Temple's inequality for the spin-1/2 XXZ model on a tree of five sites

The bonds ⟨ij⟩ are 1–2, 2–3, 2–4, 4–5. H = Σ J [SᵢˣSⱼˣ + SᵢʸSⱼʸ + Δ SᵢᶻSⱼᶻ], in the sector whose total Sᶻ is N below its maximum. Enclose the lowest eigenvalue E₀ for
  (a) N = 2; J = 4 on 4–5 and 8 elsewhere; Δ = 1
  (b) N = 2; J = 16 on 1–2, 2–3 and 4 elsewhere; Δ = 2

Bounds on energies and overlaps are rounded outwards (lower ones down, upper ones up). Percentages come from the rounded numbers as printed.

(a) Turn sites 2 and 5 by π about z, which reverses the sign of the transverse terms (Marshall). No off-diagonal element is positive, so by Perron–Frobenius some ground state is nonnegative and has every symmetry. Up to the site permutation (1 3), the amplitudes (with their weights) are ψ₁ on ↓↓↑↑↑ (2), ψ₂ on ↓↑↓↑↑ (1), ψ₃ on ↓↑↑↓↑ (2), ψ₄ on ↓↑↑↑↓ (2), ψ₅ on ↑↓↑↓↑ (1), ψ₆ on ↑↓↑↑↓ (1), ψ₇ on ↑↑↑↓↓ (1). The weight w counts the configurations that share an amplitude. H is symmetric for the squared norm Σ wψ², and ⟨H⟩ = Σ wψ(Hψ)/Σ wψ². On the amplitudes, H acts as
  (Hψ)₁ = −ψ₁ − 4ψ₂ − 4ψ₃
  (Hψ)₂ = −8ψ₁ − ψ₂
  (Hψ)₃ = −4ψ₁ − 3ψ₃ − 2ψ₄ − 4ψ₅
  (Hψ)₄ = −2ψ₃ + ψ₄ − 4ψ₆
  (Hψ)₅ = −8ψ₃ − 3ψ₅ − 2ψ₆
  (Hψ)₆ = −8ψ₄ − 2ψ₅ − 7ψ₆ − 4ψ₇
  (Hψ)₇ = −4ψ₆ + 3ψ₇

Delete row and column 6. What is left maps (2, 2, 3, 1, 3, 1) to (−22, −18, −31, −5, −33, 3), so none of its levels is below the smallest entry-by-entry ratio of the second vector to the first (Barta). By interlacing, the second level of these equations is at least β = −11. Then ⟨(H − E₀)(H − β)⟩ ≥ 0 gives E₀ ≥ ⟨H⟩ − σ²/(β − ⟨H⟩), for a state of variance σ² with ⟨H⟩ < β (Temple), while E₀ ≤ ⟨H⟩.

ψ = (1, 1, 2, 1, 2, 4, 1) has Hψ = (−13, −9, −20, −19, −30, −44, −13), and
  ⟨ψ|ψ⟩ = 2 + 1 + 8 + 2 + 4 + 16 + 1 = 34
  ⟨ψ|Hψ⟩ = −26 − 9 − 80 − 38 − 60 − 176 − 13 = −402
  ⟨Hψ|Hψ⟩ = 338 + 81 + 800 + 722 + 900 + 1936 + 169 = 4946
So ⟨H⟩ = −402/34 = −201/17 ≤ −11.8235 and σ² = 4946/34 − (402/34)² ≈ 5.6747. In terms of the three sums, Temple's bound is (β⟨ψ|Hψ⟩ − ⟨Hψ|Hψ⟩)/(β⟨ψ|ψ⟩ − ⟨ψ|Hψ⟩), so E₀ ≥ [−11·(−402) − 4946]/[−11·34 + 402] = −131/7 ≥ −18.7143.

ψ = (3, 2, 6, 5, 8, 14, 4) has Hψ = (−35, −26, −72, −63, −100, −170, −44), and
  ⟨ψ|ψ⟩ = 18 + 4 + 72 + 50 + 64 + 196 + 16 = 420
  ⟨ψ|Hψ⟩ = −210 − 52 − 864 − 630 − 800 − 2380 − 176 = −5112
  ⟨Hψ|Hψ⟩ = 2450 + 676 + 10368 + 7938 + 10000 + 28900 + 1936 = 62268
So ⟨H⟩ = −5112/420 = −426/35 ≤ −12.1714 and σ² = 62268/420 − (5112/420)² ≈ 0.1135. Then E₀ ≥ [−11·(−5112) − 62268]/[−11·420 + 5112] = −503/41 ≥ −12.2683. This state's squared overlap with the ground state is at least (β − ⟨H⟩)/(β − E₀) (Eckart), and so by the lower bound at least 0.923.

Hence −12.2683 ≤ E₀ ≤ −12.1714, a gap of 1.9% of the trial energy's depth below the best unsymmetrized configuration (at −7). Numerically (uncertified) E₀ ≈ −12.1793, so the lower bound has 92% of the slack.

(b) Now
  (Hψ)₁ = −8ψ₂ − 2ψ₃
  (Hψ)₂ = −16ψ₁ − 12ψ₂
  (Hψ)₃ = −2ψ₁ − 4ψ₃ − 2ψ₄ − 8ψ₅
  (Hψ)₄ = −2ψ₃ − 8ψ₆
  (Hψ)₅ = −16ψ₃ − 16ψ₅ − 2ψ₆
  (Hψ)₆ = −16ψ₄ − 2ψ₅ − 20ψ₆ − 2ψ₇
  (Hψ)₇ = −2ψ₆ + 16ψ₇

Delete row and column 6. What is left maps (1, 2, 1, 1, 2, 1) to (−18, −40, −24, −2, −48, 16), so β = −24.

ψ = (0, 0, 1, 1, 2, 3, 0) has Hψ = (−2, 0, −22, −26, −54, −80, −6), and
  ⟨ψ|ψ⟩ = 2 + 2 + 4 + 9 = 17
  ⟨ψ|Hψ⟩ = −44 − 52 − 108 − 240 = −444
  ⟨Hψ|Hψ⟩ = 8 + 968 + 1352 + 2916 + 6400 + 36 = 11680
So ⟨H⟩ = −444/17 ≤ −26.1176 and σ² = 11680/17 − (444/17)² ≈ 4.9273. Then E₀ ≥ [−24·(−444) − 11680]/[−24·17 + 444] = −256/9 ≥ −28.4445.

ψ = (0, 0, 4, 5, 9, 16, 1) has Hψ = (−8, 0, −98, −136, −240, −420, −16), and
  ⟨ψ|ψ⟩ = 32 + 50 + 81 + 256 + 1 = 420
  ⟨ψ|Hψ⟩ = −784 − 1360 − 2160 − 6720 − 16 = −11040
  ⟨Hψ|Hψ⟩ = 128 + 19208 + 36992 + 57600 + 176400 + 256 = 290584
So ⟨H⟩ = −11040/420 = −184/7 ≤ −26.2857 and σ² = 290584/420 − (11040/420)² ≈ 0.9279. Then E₀ ≥ [−24·(−11040) − 290584]/[−24·420 + 11040] = −3203/120 ≥ −26.6917. This state's squared overlap with the ground state is at least 0.849.

Hence −26.6917 ≤ E₀ ≤ −26.2857, a gap of 6.5% of the trial energy's depth below the best unsymmetrized configuration (at −20). Numerically E₀ ≈ −26.3215, so the lower bound has 91% of the slack.